A dilute two-dimensional Bose gas with two repulsive steps

Spinless bosons fill the plane, with ħ = mass = 1 and a pair potential v(r) that is 36 up to r = 0.1, 16 up to r = 1 and 0 beyond. We bound the ground-state energy per particle, e, in the thermodynamic limit, at the densities n = 0.00002, n = 2×10⁻⁸, n = 10⁻¹⁶ and n = 2×10⁻⁵².

Bounds on e are rounded outwards (lower ones down, upper ones up), and the gaps between them come from the printed numbers. Each k² is rounded down.

Solve ∇²f = vf outwards, with I₀(κr) and K₀(κr), κ = √v: κ = 6 gives f′/f = 1.724 at r = 0.1 and κ = 4 gives f′/f = 3.455 at r = 1. Matching ln(r/a) gives the scattering length a = exp(−1/3.455) = 0.7487. Energies marked * are in units of the dilute limit, 2πn/|ln na²|.

Dyson's lemma. If −∇²f + vf = k²f has f > 0 and f′ ≥ 0 up to R, then integrating along rays in the other particles' Voronoi cells gives H ≥ k²X/2, where X counts the particles with a neighbour within R. The others form a packing, so their share is at most 2/(√3 nR²) (Thue), and e ≥ k²(1 − share)/2.

From above, take such an f with f′(b) just above 0, scaled to 1 from b on. Its product over pairs has e = (n/2)∫g(v − ½∇²ln f) (Jackson–Feenberg). The bracket is nonnegative, and as f ≤ 1 the pair distribution obeys g ≤ f²/(1 − h)², with h = n∫(1 − f²). So e ≤ e₂/(1 − h)², where e₂ = (n/2)∫(f′² + vf²).

Quantity | n = 0.00002 | n = 2×10⁻⁸ | n = 10⁻¹⁶ | n = 2×10⁻⁵²
na² | 0.0000112 | 1.12×10⁻⁸ | 5.61×10⁻¹⁷ | 1.12×10⁻⁵²
R | 320 | 11000 | 1.5×10⁸ | 1.1×10²⁶
k² | 0.00000366 | 1.86×10⁻⁹ | 4.83×10⁻¹⁸ | 2.77×10⁻⁵⁴
packed share | 0.5638 | 0.477 | 0.513 | 0.477
e* ≥ | 0.0724 | 0.0708 | 0.0700 | 0.0689
b | 100 | 3000 | 4×10⁷ | 3×10²⁵
h | 0.06664 | 0.03505 | 0.0143 | 0.00483
e₂* | 1.21872 | 1.13490 | 1.0660 | 1.0188
e* ≤ | 1.3990 | 1.2189 | 1.0972 | 1.0288

Cells (Lieb–Yngvason). In Neumann cells of side ℓ, keep a share η of the kinetic energy, with gap Δ = ηπ²/(2ℓ²), and turn the rest into UX, with U = (1 − η)k²/2. In the constant state |0⟩ of p particles, let q be the chance that a pair is within R, and q₀ ≤ 1 its value without walls. Then ⟨X⟩ ≥ x = p(q/q₀)(1 − (1 − q₀)^(p−1)), and counting pairs gives ⟨X²⟩/⟨X⟩ ≤ w = min(p, p(p − 1)q[2 + (p − 2)(4q₀ + (p − 3)q)]/x). Since X ≥ X|0⟩⟨0|X/⟨X⟩, the cell's energy Eₚ is at least the smaller root of E² − (Δ + Uw)E + ΔUx, and E₁ = 0. If Eₚ ≥ μp − c up to a p at which Eₚ ≥ μp, superadditivity extends that to all p, and e ≥ μ − c/(nℓ²). The tables show a few p, and their x, w and Eₚ* use unrounded inputs.

n = 0.00002: ℓ = 310, R = 100, k² = 0.0000478 and η = 0.62 give Δ* = 2.89, U* = 0.824 and q = 0.2428. Take μ* = 0.2422.
p | 2 | 3 | 5
x | 0.4856 | 1.219 | 2.951
w | 2.000 | 3.000 | 5.000
Eₚ* | 0.2709 | 0.6106 | 1.212
Eₚ* − μ*p | −0.2135 | −0.116 | 0.001
The worst of all p ≤ 5 is p = 1, so e* ≥ 0.2422 − 0.2422/1.922, which certifies 0.116.

n = 2×10⁻⁸: ℓ = 10000, R = 3200, k² = 2.55×10⁻⁸ and η = 0.55 give Δ* = 3.95, U* = 0.836 and q = 0.2396. Take μ* = 0.2914.
p | 2 | 4 | 6
x | 0.4791 | 2.049 | 3.826
w | 2.000 | 4.000 | 6.000
Eₚ* | 0.2972 | 1.091 | 1.752
Eₚ* − μ*p | −0.2856 | −0.0746 | 0.0036
The worst of all p ≤ 6 is p = 1, so e* ≥ 0.2914 − 0.2914/2, which certifies 0.145.

n = 10⁻¹⁶: ℓ = 1.4×10⁸, R = 4.6×10⁷, k² = 5.49×10⁻¹⁷ and η = 0.37 give Δ* = 5.55, U* = 1.03 and q = 0.2504. Take μ* = 0.3931.
p | 2 | 4 | 6
x | 0.5008 | 2.101 | 3.871
w | 2.000 | 4.000 | 6.000
Eₚ* | 0.3968 | 1.463 | 2.362
Eₚ* − μ*p | −0.3894 | −0.1094 | 0.0034
The worst of all p ≤ 6 is p = 1, so e* ≥ 0.3931 − 0.3931/1.96, which certifies 0.192.

n = 2×10⁻⁵²: ℓ = 1.2×10²⁶, R = 2.9×10²⁵, k² = 4.08×10⁻⁵³ and η = 0.32 give Δ* = 10.4, U* = 1.32 and q = 0.1475. Take μ* = 0.4978.
p | 2 | 3 | 6 | 9
x | 0.2951 | 0.8041 | 3.074 | 5.807
w | 2.000 | 3.000 | 6.000 | 9.000
Eₚ* | 0.3188 | 0.8159 | 2.706 | 4.489
Eₚ* − μ*p | −0.6768 | −0.6775 | −0.2808 | 0.0088
The worst of all p ≤ 9 is p = 3, so e* ≥ 0.4978 − 0.6775/2.88, which certifies 0.262.

Result | n = 0.00002 | n = 2×10⁻⁸ | n = 10⁻¹⁶ | n = 2×10⁻⁵²
e* ≥, cells reoptimized for Temple's Ux(Δ − Uw)/(Δ − Ux) | 0.0835 | 0.109 | 0.159 | 0.241
best gap/upper bound | 92% | 88% | 83% | 75%